Casimir inequalities for a spin-(1, 5/2, ½) Heisenberg strip with three sites, one triangle and two squares per cell

Each cell n ∈ ℤ has spins aₙ, bₙ and cₙ of lengths 1, 5/2 and ½ (ħ = 1), and

H = Σₙ [aₙ·bₙ + aₙ·aₙ₊₁ + aₙ·bₙ₊₁ + bₙ·cₙ + bₙ·cₙ₊₁ + cₙ·aₙ₊₁].

Bound the ground-state energy per cell, e, in exact rationals by adding angular momenta.

Bounds and percentage ranges are rounded outwards (lower ends down, upper ends up), but a fraction's decimal after ≈ is rounded to the nearest. The gap and percentages come from the printed bounds.

Averaged over n, let x = ⟨aₙ·bₙ⟩, y = ⟨aₙ·aₙ₊₁⟩, z = ⟨aₙ·bₙ₊₁⟩, u = ⟨bₙ·cₙ⟩, v = ⟨bₙ·cₙ₊₁⟩ and w = ⟨cₙ·aₙ₊₁⟩, so that e = x + y + z + u + v + w. A block here is two groups of spins, with one coupling inside each and one between them. The pairs in a group of total length A add up to [A(A + 1) − Σs(s + 1)]/2, and groups of lengths A ≥ B have a scalar product in [−B(A + 1), AB]. A block's lowest level is a linear inequality on the means, and a linear program combines these.

Single bonds give x ≥ −7/2, y ≥ −2, z ≥ −7/2, u ≥ −7/4, v ≥ −7/4 and w ≥ −1, so e ≥ −7/2 − 2 − 7/2 − 7/4 − 7/4 − 1 = −27/2 = −13.5.

Blocks of three spins:
- With a₁ + a₂ of length 0, 1 or 2, 4 b₂·(a₁ + a₂) + 7 a₁·a₂ is at least 0 − 14 = −14, −14 − 7 = −21 or −28 + 7 = −21, so 4x + 7y + 4z ≥ −21 (the last optimum had −42).
- a₁·(b₁ + b₂) ≥ −1×(5 + 1), so x + z ≥ −6 (was −7).
- c₂·(b₁ + b₂) ≥ −½×(5 + 1), so u + v ≥ −3 (was −7/2).
- c₁·(b₁ + a₂) ≥ −½×(7/2 + 1), so u + w ≥ −9/4 (was −11/4).
- c₂·(b₁ + a₃) ≥ −½×(7/2 + 1), so v + w ≥ −9/4 (was −11/4).
Then e = (1/7)(4x + 7y + 4z) + (3/7)(x + z) + (1/2)(u + v) + (1/2)(u + w) + (1/2)(v + w) ≥ −3 − 18/7 − 3/2 − 9/8 − 9/8 = −261/28 ≈ −9.3214. An optimal point is x = −39/14, y = 3/7, z = −45/14, u = −3/2, v = −3/2, w = −3/4.

Blocks of four spins:
- c₂·(b₁ + b₂ + a₃) ≥ −½×(6 + 1), so u + v + w ≥ −7/2 (was −15/4).
Then e = (1/7)(4x + 7y + 4z) + (3/7)(x + z) + (u + v + w) ≥ −3 − 18/7 − 7/2 = −127/14 ≈ −9.0714. An optimal point is x = −45/14, y = 3/7, z = −39/14, u = −5/4, v = −7/4, w = −1/2. Such blocks of five or six gain nothing in x, y, z, u, v and w alone.

Bring in the uncoupled p = ⟨bₙ·aₙ₊₁⟩ and q = ⟨bₙ·bₙ₊₁⟩, which must cancel in the end:
- With a₂ + b₂ of length 3/2, 5/2 or 7/2, 5 a₁·(a₂ + b₂) + 2 a₂·b₂ is at least −25/2 − 7 = −39/2, −35/2 − 2 = −39/2 or −45/2 + 5 = −35/2, so 2x + 5y + 5z ≥ −39/2.
- With b₁ + a₂ + b₂ of length 0, 1, 2, 3, 4, 5 or 6, 5 a₁·(b₁ + a₂ + b₂) + b₁·a₂ + b₁·b₂ + a₂·b₂ is at least −39/4, −75/4, −87/4, −95/4, −99/4, −99/4 or −95/4, so 6x + 5y + 5z + p + q ≥ −99/4.
- With a₂ + b₂ of length 3/2, 5/2 or 7/2, −b₁·(a₂ + b₂) + a₂·b₂ is at least −15/4 − 7/2 = −29/4, −25/4 − 1 = −29/4 or −35/4 + 5/2 = −25/4, so x − p − q ≥ −29/4.
Then e = (2/25)(2x + 5y + 5z) + (3/25)(6x + 5y + 5z + p + q) + (3/25)(x − p − q) + (u + v + w) ≥ −39/25 − 297/100 − 87/100 − 7/2 = −89/10 = −8.9. An optimal point is x = −5/2, y = 4/15, z = −19/6, u = −5/4, v = −19/12, w = −2/3, p = 1/6, q = 55/12.

All two-group blocks of up to six among nine consecutive spins (ordered a₁, b₁, c₁, a₂, …), with 24 unknowns, give e ≥ −8.1827 from 22 inequalities, a separate certificate that is not printed. The uncoupled p and q were picked with hindsight, by trying subsets of the means in this program's certificate.

From above, take products of blocks in which two groups at full length are coupled to their least total spin. The projection theorem gives the moments, and a bond between blocks has their product. Periods of 1, 2 and 3 cells were searched.
- Single spins, repeated every cell: point a₁, c₁ up and b₁ down. Then x = −5/2, y = 1, z = −5/2, u = −5/4, v = −5/4 and w = 1/2, so e ≤ −6.
- Pairs, repeated every cell: couple b₁ with a₁ to total spin 3/2, pointing up, so that ⟨a₁·b₁⟩ = −7/2, ⟨bᶻ₁⟩ = 21/10 and ⟨aᶻ₁⟩ = −3/5; point c₁ down. Then x = −7/2, y = 9/25, z = −63/50, u = −21/20, v = −21/20 and w = 3/10, so e ≤ −31/5 = −6.2.
- Up to four spins, repeated every two cells: couple b₁ + b₂ (spin 5) with a₁ + c₂ (spin 3/2) to total spin 7/2, pointing up, so that, for example, ⟨a₁·b₁⟩ = −3, ⟨b₁·c₂⟩ = −3/2, ⟨bᶻ₁⟩ = 7/3, ⟨aᶻ₁⟩ = −7/9 and ⟨cᶻ₂⟩ = −7/18; point c₁, a₂ down. Then x = (−3 − 7/3)/2 = −8/3, y = 7/9, z = (−3 − 7/3)/2 = −8/3, u = (−7/6 − 3/2)/2 = −4/3, v = (−3/2 − 7/6)/2 = −4/3 and w = (1/2 + 49/162)/2 = 65/162, so e ≤ −1105/162 ≈ −6.8210.

Numerically, locally translation-invariant density matrices on 7 spins certify e ≥ −7.963 (2 s for the best cluster tried), and a matrix-product state of bond dimension 32 certifies e ≤ −7.743 (1 s). The gap between the rational bounds −8.1827 (from all two-group blocks) and −1105/162 is 1.36, about 18% of |e| ≈ 7.743. By the numerical bounds, the rational lower bound's own error is 16 to 33% of that gap.

The matrix-product state has x = −2.820, y = 0.657, z = −2.868, u = −1.399, v = −1.446, w = 0.132, p = −1.242 and q = 5.023 (uncertified). Its excess over −89/10 is the sum of each inequality's slack times its multiplier:

inequality | slack | multiplier | product
2x + 5y + 5z ≥ −39/2 | 2.805 | 2/25 | 0.224
6x + 5y + 5z + p + q ≥ −99/4 | 0.556 | 3/25 | 0.067
x − p − q ≥ −29/4 | 0.649 | 3/25 | 0.078
u + v + w ≥ −7/2 | 0.787 | 1 | 0.787

These products, from the rounded means, add up to 1.156.

With coupling J on the w bonds, e = x + y + z + u + v + Jw. Keep to coupled pairs. Other blocks then matter too:
- a₂·(c₁ + b₂ + b₃) ≥ −1×(11/2 + 1), so x + z + w ≥ −13/2.

J | optimal x, y, z, u, v, w | e ≥
0 to 10/7 | −39/14, 3/7, −45/14, −7/4, −5/4, −1/2 | −60/7 − (1/2)J
10/7 to 4 | −3, 1/7, −5/2, −5/4, −5/4, −1 | −55/7 − J